C–H stretches of mercaptoacetonitrile with 4 quanta

In mercaptoacetonitrile (SMILES N#CCS), with the dihedral C–C–S–H near 65°, take 2 C–H bonds that share their C atom, namely those of the CH₂ group, and no other motion. With Δrᵢ a bond's extension and Morse parameters a = (1.96, 1.94) Å⁻¹, let xᵢ = aᵢΔrᵢ ∈ ℝ, pᵢ = −i∂/∂xᵢ and yᵢ = 1 − exp(−xᵢ). Masses, angles and B3LYP/def2-SVP force constants, rounded, give in cm⁻¹

H = 69.7p₁² + 68.2p₂² − 3.19p₁p₂ + 34700y₁² + 35600y₂² + 380y₁y₂.

With eigenvalues E₀ ≤ E₁ ≤ … counted by multiplicity, enclose the cluster E₁₀ to E₁₄, in which the bonds share 4 quanta. All claims are about this model, not about experiment.

Bounds, including derived ones and the highest Ritz value, are rounded outwards (lower ones down, upper ones up), and the fraction paid for each cross term is rounded up. Percentages come from the printed numbers.

Uncoupled, the Morse levels are 3110.363(v + ½) − 69.7(v + ½)² for bond 1 and 3116.357(v + ½) − 68.2(v + ½)² for bond 2. In products of those states the cluster's diagonal energies are 14128.0 for |40⟩; 14557.4 for |31⟩; 14709.6 for |22⟩; 14584.4 for |13⟩; 14182.0 for |04⟩. Moving one quantum gives elements such as ⟨40|H|31⟩ = −45.9, ⟨31|H|22⟩ = −56.5, ⟨22|H|13⟩ = −56.6 and ⟨13|H|04⟩ = −46.0; for harmonic bonds 1 and 2 with a single quantum it would be −1.595·22.58 + 190/22.58 = −27.6, where 22.58 is the geometric mean of √(34700/69.7) and √(35600/68.2). The eigenvalues of this block are the usual local-mode estimate, and are not bounds.

To count levels, pay for each cross term out of its two squares (2|ab| ≤ a² + b²). That leaves 0.976 of the pᵢ² terms and 0.994 of the yᵢ² terms, so H is at least a sum of Morse oscillators with levels 3063.580(v + ½) − 68.0272(v + ½)² for bond 1 and 3069.483(v + ½) − 66.5632(v + ½)² for bond 2. It gives E₁₀ ≥ 13926.6, which is 195 too low. But it has just 15 states with at most 4 quanta, and the lowest of the others, |50⟩, proves E₁₅ ≥ 16309.9.

That is 1563 above the highest Ritz value in those 15 products, 14747.18, so Temple's inequality, with that Ritz vector's variance, gives E₁₄ ≥ 14738.47. For the other levels it would divide by spacings inside the cluster. Lehmann's method needs only the outer gap: if (H − λ)(H − 16309.9) is negative on a j-dimensional space, then E_(15−j) > λ. The table gives the distance between Lehmann's and Ritz's bounds before rounding (but with their floating-point margins), for three levels and for the widest in the cluster, which is also given relative to the cluster's spread of 623.

quanta in the basis | functions | E₀ | E₁₀ | E₁₄ | widest | widest/spread | time
≤ 4 | 15 | 9.5×10⁻⁵ | 3.7 | 8.7 | 8.7 | 1.4% | 20 ms
≤ 6 | 28 | 1.8×10⁻⁶ | 0.74 | 0.87 | 1.8 | 0.29% | 30 ms
≤ 8 | 45 | 3.5×10⁻⁷ | 0.025 | 0.023 | 0.050 | 0.0080% | 30 ms
≤ 10 | 66 | 3.7×10⁻⁷ | 0.0015 | 0.00099 | 0.0017 | 0.00027% | 40 ms

The best enclosures are 3078.76274 ≤ E₀ ≤ 3078.76275 and the following. The last column is the Ritz state's weight on products with all quanta in one bond, uncertified.

level | enclosure | block's eigenvalue | which is | weight
E₁₀ | [14121.6864, 14121.6880] | 14123.04 | too high | 0.99
E₁₁ | [14175.2749, 14175.2763] | 14176.64 | too high | 0.99
E₁₂ | [14531.7538, 14531.7557] | 14533.34 | too high | 0.01
E₁₃ | [14580.7460, 14580.7475] | 14582.33 | too high | 0.01
E₁₄ | [14744.6661, 14744.6672] | 14746.13 | too high | 0.0008

The same calculation encloses the lower clusters. The lowest 2 levels of a cluster span [52.336, 52.337] with 1 quantum, [26.929, 26.930] with 2, [35.519, 35.521] with 3 and [53.586, 53.590] with 4.

Gaps and ratios use the printed bounds unless stated. Intermediate decimals and uncertified values are each rounded from full precision.